Moment hierarchy for a compass-type model on a bond-depleted body-centred cubic lattice, K = (0.2, 1)

Spins 1/2 with Pauli matrices σ = (X, Y, Z) sit on an infinite body-centred cubic lattice with 1/3 of its bonds removed. Its 3D cell has three sites (A1, A2, B), and B(1,1,0) is B shifted by (1,1,0) cells. Each cell's eight bonds form two symmetry classes:
class 1, K₁ = 0.2: x-bonds A1–B, A1–B(1,1,0); y-bonds A2–B(1,0,1), A2–B(0,1,1) (making sheets)
class 2, K₂ = 1: x-bonds A1–A2, A1–A2(−1,−1,0); y-bonds A1–A2(−1,0,0), A1–A2(0,−1,0) (making sheets)
H = Σ K σᵞᵢσᵞⱼ counts each bond once. Here γ is the bond's own axis. Bound the ground-state energy per site, e.

Bounds and proved ranges are rounded outwards (lower ends down, upper ends up). Gaps and percentages come from the printed numbers.

Let k₁, k₂ be the means of ⟨σᵞσᵞ⟩ over each class. Then e = (4/15)k₁ + (4/3)k₂. A symmetry that permutes the bonds' axes permutes X, Y and Z with them, by a rotation that includes time reversal if the permutation is odd. Squares give a first bound. Products are symmetrized, so that anticommuting strings cancel, and a string outside H is bounded by ±1.
Call A1 site 0 and B, B(1,1,0), A2, A2(−1,−1,0), A2(−1,0,0), A2(0,−1,0) sites 1 to 6, with T₁ = X₀X₁+X₀X₂ and T₂ = X₀X₃+X₀X₄+Y₀Y₅+Y₀Y₆. For V = 2.8 + T₂,
  0 ≤ V² = 7.84 + 5.6 T₂ + T₂².
On average T₂ = 4k₂ and T₂² ≤ 8, so 22.4 k₂ ≥ −15.84.
Call B site 0 and A1, A1(−1,−1,0), A2(−1,0,−1), A2(0,−1,−1) sites 1 to 4, with T₁ = X₀X₁+X₀X₂+Y₀Y₃+Y₀Y₄. For V = 2.8 + T₁,
  0 ≤ V² = 7.84 + 5.6 T₁ + T₁².
On average T₁ = 4k₁ and T₁² ≤ 8, so 22.4 k₁ ≥ −15.84.
Multiplying by 5/84 and 1/84 and adding gives e ≥ −1.1315.

Any state bounds e from above. These repeat a unit along the given cell vectors, perhaps with commuting or disjoint gates on top, so that interval arithmetic can evaluate them on the infinite lattice.
optimized unit | repeated by | e ≤
three unentangled spins | (1,0,0) (0,1,0) (0,0,1) | −0.8031
three spins with 8 commuting gates exp(−iθSᶻSᶻ), one a bond, in local axes | (1,0,0) (0,1,0) (0,0,1) | −0.8796
one 16-site and five 1-site clusters | (2,1,−1) (1,0,1) (1,−2,0) | −0.8628
one 16-site and eight 1-site clusters joined by three 4-site gates | (2,−1,−1) (1,2,−1) (1,0,1) | −0.8774

The matrix ⟨P†Q⟩ over any list of operators is positive semidefinite in every state. A ground state averaged over symmetries keeps its energy, so entries can be equated under translations and 8 point operations, and many vanish or coincide by spin symmetries and time reversal. Optimizing over the remaining entries, or moments, is a semidefinite program, whose dual certificate is verified in interval arithmetic. Lists are centred on A1 and B, with 1 included, and reach is the sum of an operator's sites' distances from the centre, in bonds. For example, with A1, B, A2, A2(−1,0,0) as sites 0 to 3, the matrix's real part includes
P \ Q | X₀ | X₁ | X₂ | iZ₀Y₃
X₀ | 1 | k₁ | k₂ | k₂
X₁ | k₁ | 1 | ⟨X₁X₂⟩ | 0
X₂ | k₂ | ⟨X₁X₂⟩ | 1 | 0
iZ₀Y₃ | k₂ | 0 | 0 | 1

rung | operators added (how many at each centre) | moments | e ≥ | relative gap to −0.8796 | uncertified k₁, k₂ | seconds
1 | X, Y, Z to reach 1 (21+15); H's own bond strings to reach 1 (6+4) | 7 | −1.1314 | 29% | −0.71, −0.71 | <0.1
2 | X, Y, Z to reach 4 (483+471); H's own bond strings to reach 5 (106+104) | 439 | −1.1314 | 29% | −0.71, −0.71 | 0.3
3 | other Pauli strings on bonds to reach 7 (2368+2112) | 528 | −0.9429 | 7.2% | −0.56, −0.59 | 0.4
4 | products of spins two steps apart to reach 2 (306+216) | 1007 | −0.9270 | 5.4% | −0.55, −0.59 | 1
5 | three-spin products to reach 3 (1107+702) | 1163 | −0.9200 | 4.6% | −0.54, −0.58 | 2
6 | products of spins two steps apart to reach 6 (5328+4950); three-spin products to reach 4 (1296+756) | 4360 | −0.9137 | 3.9% | −0.54, −0.58 | 51
Three-spin products live on connected triples.

Starting from rung 5's −0.9200, each group of operators is either dropped or extended by one shell, and the extensions' gains were used to choose rung 6:
operators | e ≥ if dropped | next reach (how many) | moments | e ≥ if extended
X, Y, Z | −0.9309 | not run | – | –
H's own bond strings | −0.9212 | 7 (296+264) | 2264 | −0.9195
other Pauli strings on bonds | −0.9313 | not run | – | –
products of spins two steps apart | −0.9271 | 4 (1566+1260) | 2150 | −0.9156
three-spin products | −0.9270 | 4 (1296+756) | 1409 | −0.9196
Dropping other Pauli strings on bonds costs most, 0.0113 or 28% of that rung's gap. Of the extensions that were run, that of products of spins two steps apart gains most, 0.0044 or 11% of that rung's gap.

Rung 6 raises the −1.1315 worked out above to −0.9137, with a separate certificate that isn't printed. So −0.9137 ≤ e ≤ −0.8796, which is 0.0765 to 0.1106 below the unentangled state's −0.8031. Diagonalizing 12 sites with periods (2,0,0) (1,0,−1) (0,2,0) gives an uncertified −0.9240, which the lower bound rules out for the infinite lattice. Minimizing and maximizing a mean under rung 5 and e ≤ −0.8796 bounds it too.
symmetry-averaged mean | rung 6, uncertified | best trial state | proved range
k₁ | −0.539 | −0.516 | −0.628 to −0.319
k₂ | −0.577 | −0.556 | −0.596 to −0.534

At other values of K₁, rung 5 and a state with commuting gates, its repeating unit and angles chosen afresh for each row, give these bounds, beside the rung's uncertified means:
K₁ | e ≥ | e ≤ | relative gap | k₁ | k₂
−0.4 | −1.0699 | −1.0210 | 4.8% | 0.58 | −0.57
−0.2 | −0.9200 | −0.8796 | 4.6% | 0.54 | −0.58
0 | −0.7965 | −0.7474 | 6.6% | 0.00 | −0.60
0.4 | −1.0699 | −1.0210 | 4.8% | −0.58 | −0.57
0.6 | −1.2271 | −1.1676 | 5.1% | −0.60 | −0.56
1 | −1.5518 | −1.4696 | 5.6% | −0.62 | −0.55